Nine strictly correlated electrons in a dome-shaped cloud

In continuous three-dimensional space, nine electrons have a density ρ ∝ √(1 − r²/4) for r < 2. Pairs at distance d repel with w = exp(−d/5)/d. V is the least mean repulsion of any plan, a joint distribution of the 9 positions with density ρ.

Bounds on V are rounded outwards (lower ones down, upper ones up), and percentages come from the printed numbers unless stated otherwise.

A first bound uses only ∫r²ρ = 9·2 = 18. As Σ_{i<j} d² = 9Σ|r_i|² − |Σr_i|², the mean d² of the 36 pairs is at most (1/4)·18 = 4.5, and since w is falling and convex in d², V is at least 36 times w at that d²: V ≥ 11.1.

Upper bounds. The mean number N(r) within r is 1, 2, … at r = 0.821, 1.05, 1.21, 1.35, 1.47, 1.59, 1.70, 1.82. Cut ρ into 1800 thin shells of equal weight, deal them into 200 equally likely configurations, optimize each one's angles and rotate it at random. Placing electrons at N(r) = t, 1 + t, 2 + t, … for 0 < t < 1 gives V ≤ 12.9192, the zigzag t, 2 − t, 2 + t, 4 − t, 4 + t, … gives 12.8847, and annealing the deal gives 12.8745 (13 s).

Lower bounds. Suppose w ≥ g = u(r) + u(r′) + Σ_{l≤L} K_l(r, r′) P_l(cos θ) at all radii and mutual angles θ, where each kernel K_l is positive semidefinite. Summed over all pairs and self-pairs, its term is a sum of squared multipole moments, which average at least those of ρ (zero for l > 0). So V ≥ 8∫ρu + ½∬ρρK₀ − ½Σ∫ρK_l(r, r). A semidefinite program finds g in 18 radial splines, and interval arithmetic checks it everywhere, lowering it slightly where needed. Gaps to the best plan are relative to its repulsion:
L | unknowns | V ≥ | gap | time | g at r = r′ = 1.4
0 | 171 | 8.2598 | 36% | 4 s | 0.204
1 | 342 | 12.0200 | 6.6% | 5 s | 0.337 + 0.194 cos θ
2 | 513 | 12.6885 | 1.4% | 6 s | 0.381 + 0.262 cos θ + 0.085 P₂
3 | 684 | 12.8521 | 0.17% | 7 s | 0.407 + 0.308 cos θ + 0.139 P₂ + 0.039 P₃
4 | 855 | 12.8522 | 0.17% | 8 s | 0.406 + 0.307 cos θ + 0.138 P₂ + 0.038 P₃
Terms of g under 0.0005 in size are left out.

So 12.8522 ≤ V ≤ 12.8745. What follows is uncertified. In the best plan, multipole fluctuations account for 3% of the unrounded gap (l = 0), 2% (l = 1), 14% (l = 2) and 5% (l = 3). The rest is any other l, w − g on the plan's pairs, and discretization.

The bound's derivative approximates the Kantorovich potential v = δV/δρ; a trap −v would balance the repulsion. The last three columns are averages over the best plan, for an electron at r and for the count within r:
r | N(r) | ρ | v − v(1.9) | outward force | distance to nearest neighbour | count's variance
0.47 | 0.19 | 0.44 | 1.98 | 0.80 | 1.5 | 0.16
0.69 | 0.60 | 0.43 | 1.77 | 1.2 | 1.4 | 0.24
0.94 | 1.48 | 0.40 | 1.44 | 1.5 | 1.5 | 0.39
1.1 | 2.30 | 0.38 | 1.20 | 1.5 | 1.5 | 0.75
1.2 | 2.92 | 0.36 | 1.04 | 1.6 | 1.4 | 0.69
1.4 | 4.39 | 0.33 | 0.728 | 1.6 | 1.5 | 0.68
1.5 | 5.21 | 0.30 | 0.574 | 1.5 | 1.5 | 0.68
1.6 | 6.08 | 0.27 | 0.423 | 1.5 | 1.5 | 0.99
1.7 | 6.96 | 0.24 | 0.277 | 1.4 | 1.6 | 1.55
1.8 | 7.81 | 0.20 | 0.137 | 1.4 | 1.5 | 1.04
1.9 | 8.55 | 0.14 | 0 | 1.3 | 1.6 | 0.25

How closely the rounded series for g follow w at r = r′ = 1.4:
θ | w | L = 1 | L = 2 | L = 4
15° | 2.543 | 0.524 | 0.711 | 0.857
30° | 1.194 | 0.505 | 0.661 | 0.770
45° | 0.753 | 0.474 | 0.588 | 0.651
60° | 0.540 | 0.434 | 0.501 | 0.526
75° | 0.417 | 0.387 | 0.415 | 0.417
90° | 0.340 | 0.337 | 0.339 | 0.337
105° | 0.289 | 0.287 | 0.279 | 0.285
120° | 0.254 | 0.240 | 0.239 | 0.252
150° | 0.215 | 0.169 | 0.207 | 0.214
180° | 0.204 | 0.143 | 0.204 | 0.199

Each program's dual is a relaxed pair distribution. In any plan 9 + 2⟨Σ_{i<j} P_l(cos θ)⟩ is a mean square, but these distributions need to keep it nonnegative only for l ≤ L:
l | L = 1 | L = 2 | L = 4 | plan
1 | 0.1 | 0.2 | 0.2 | 0.2
2 | −24 | 0.2 | 0.4 | 0.3
3 | 21 | −18 | 0.3 | 0.4
4 | 30 | 41 | 8 | 6
5 | −5 | 4 | 22 | 23
6 | −4 | 16 | 10 | 9

Some of the plan's configurations, as radii and angles from the outermost, with their repulsion before rounding:
1.6 at 0°, 1.6 at 77°, 1.6 at 74°, 1.6 at 119°, 1.4 at 77°, 1.4 at 141°, 1.2 at 143°, 1.2 at 78°, 0.38 at 57°: repulsion 13.0
1.9 at 0°, 1.8 at 91°, 1.6 at 134°, 1.6 at 80°, 1.3 at 120°, 1.3 at 70°, 1.1 at 77°, 1.1 at 150°, 0.55 at 45°: repulsion 12.9
2.0 at 0°, 1.8 at 98°, 1.7 at 133°, 1.5 at 80°, 1.3 at 118°, 1.2 at 70°, 1.1 at 75°, 0.95 at 153°, 0.65 at 45°: repulsion 12.8
2.0 at 0°, 1.9 at 103°, 1.7 at 130°, 1.5 at 79°, 1.4 at 123°, 1.2 at 71°, 1.0 at 71°, 0.92 at 152°, 0.73 at 51°: repulsion 12.8
1.7 at 0°, 1.7 at 136°, 1.7 at 136°, 1.6 at 80°, 1.6 at 79°, 1.5 at 90°, 0.86 at 66°, 0.86 at 66°, 0.79 at 143°: repulsion 12.8